Free energy of a mixed-spin Heisenberg cluster of four sites

Quantum spins a, b, c of size 3/2 and d of size 2 have H = ΣJ S·S′ = a·d + b·d + c·d. With ħ and Boltzmann's constant 1, bound F = −T ln Z at T = 4.

Bounds are rounded outwards (lower ones down, upper ones up), and the gaps between them come from the printed numbers.

There are 4³ × 5 = 320 states. With X = S(S + 1) = 15/4 and 6, the means mₙ of Hⁿ over them are m₁ = 0, m₂ = ΣJ²XX′/3 = (3×(15/4)×6)/3 = 45/2 and, with no triangles, m₃ = −ΣJ³XX′/6 = −(3×(15/4)×6)/6 = −45/4. Exact integer traces give the next ones as 9801/8, −31275/16, 2911707/32, −17959725/64.

Adding angular momenta, d·(a + b + c) ≥ −11, so H ≥ −11. Parallel spins give the ceiling 9.

Z/320 is the mean over the spectrum of φ(x) = exp(−(1/4)x), whose derivatives alternate in sign. A Gauss, Radau or Lobatto rule replaces the spectrum by a few weighted nodes with the same first K moments. It fixes none, one or both of those two ends as nodes, and the others are the roots of an orthogonal polynomial. By Hermite's remainder it overestimates Z if it has a node at −11, and otherwise underestimates it.
K = 2: Radau gives (45/287) φ(−11) + (242/287) φ(45/22) ≈ 2.4527 + 0.5057, so F ≥ −27.412.
   Radau gives (18/23) φ(−5/2) + (5/23) φ(9) ≈ 1.462 + 0.023, so F ≤ −24.654.
K = 3: Lobatto gives (63/718) φ(−11) + 0.7674 φ(−15/34) + (31/214) φ(9) ≈ 1.3725 + 0.8569 + 0.0153, so F ≥ −26.308.
   Gauss, from the roots of 2x² + x − 45, gives (9/19) φ(−5) + (10/19) φ(9/2) ≈ 1.653 + 0.171, so F ≤ −25.477.
K = 4: Radau, from the roots of 1860x² − 6044x − 27585, gives 0.054042 φ(−11) + 0.58572 φ(−2.555) + 0.36024 φ(5.804) ≈ 0.8454 + 1.1094 + 0.0844, so F ≥ −25.924.
   Radau, from the roots of 140x² + 704x − 1565, gives 0.28569 φ(−6.6976) + 0.6159 φ(1.669) + 0.09838 φ(9) ≈ 1.5243 + 0.4058 + 0.0104, so F ≤ −25.725.
K = 5: Lobatto, from the roots of 30524x² + 34972x − 393503, gives 0.037666 φ(−11) + 0.41096 φ(−4.2088) + 0.47472 φ(3.0630) + 0.076652 φ(9) ≈ 0.589 + 1.177 + 0.221 + 0.008, so F ≥ −25.836.
   Gauss, from the roots of x³ + 1.5268x² − 53.687x − 23.103, gives 0.1769 φ(−7.930) + 0.5814 φ(−0.4266) + 0.2417 φ(6.830) ≈ 1.284 + 0.647 + 0.044, so F ≤ −25.795.
K = 6: Radau, from the roots of x³ − 3.5404x² − 37.221x + 52.046, gives 0.029942 φ(−11) + 0.29949 φ(−5.3117) + 0.5027 φ(1.297) + 0.1679 φ(7.555) ≈ 0.4684 + 1.1300 + 0.3635 + 0.0254, so F ≥ −25.821.
   Radau, from the roots of x³ + 7.263x² − 24.84x − 87.22, gives 0.1069 φ(−8.950) + 0.4642 φ(−2.390) + 0.3644 φ(4.077) + 0.06452 φ(9) ≈ 1.002 + 0.844 + 0.131 + 0.007, so F ≤ −25.813.

Twenty traces took 0.01 s. Gaps are relative to −T ln 320 − F, which is 2.74 at the last row's midpoint.
K | F ≥ | F ≤ | gap
6 | −25.8205 | −25.8132 | 0.27%
7 | −25.8175 | −25.8163 | 0.044%
8 | −25.81710 | −25.81695 | 0.0055%
9 | −25.817040 | −25.817021 | 0.00069%
10 | −25.8170356 | −25.8170339 | 6.2×10⁻⁵%
For the lower bound at K = 6, the bond-by-bond floor −27/2 gives −25.8257.

Lieb's coherent-state bounds put Z/320 between those of classical spins of lengths S and S + 1. On this tree they are products of sinh(u)/u over bonds, where u is |J|/T times the two lengths. The shorter spins have u = 3/4 (×3) and the longer ones 15/8 (×3), so −29.43 ≤ F ≤ −24.17.

The susceptibility has χT = tr M²e^(−H/T)/Z, with M = ΣSᶻ. The same rules bound that trace, on the spectrum weighted by M², and it is divided by the opposite bound on Z. The mean of M² over all states is ΣX/3 = 23/4, that of M²H is (2/9)ΣJXX′ = 15, and higher powers of H give 1275/8, 11733/16, 290883/32, 2819151/64. With K = 12:
T | F ≥ | F ≤ | χT ≥ | χT ≤
16 | −93.001 | −93.000 | 4.878 | 4.879
8 | −47.558 | −47.557 | 4.162 | 4.163
4 | −25.818 | −25.817 | 3.220 | 3.221
2 | −16.414 | −16.413 | 2.635 | 2.636
1 | −13.036 | −13.033 | 2.69 | 2.72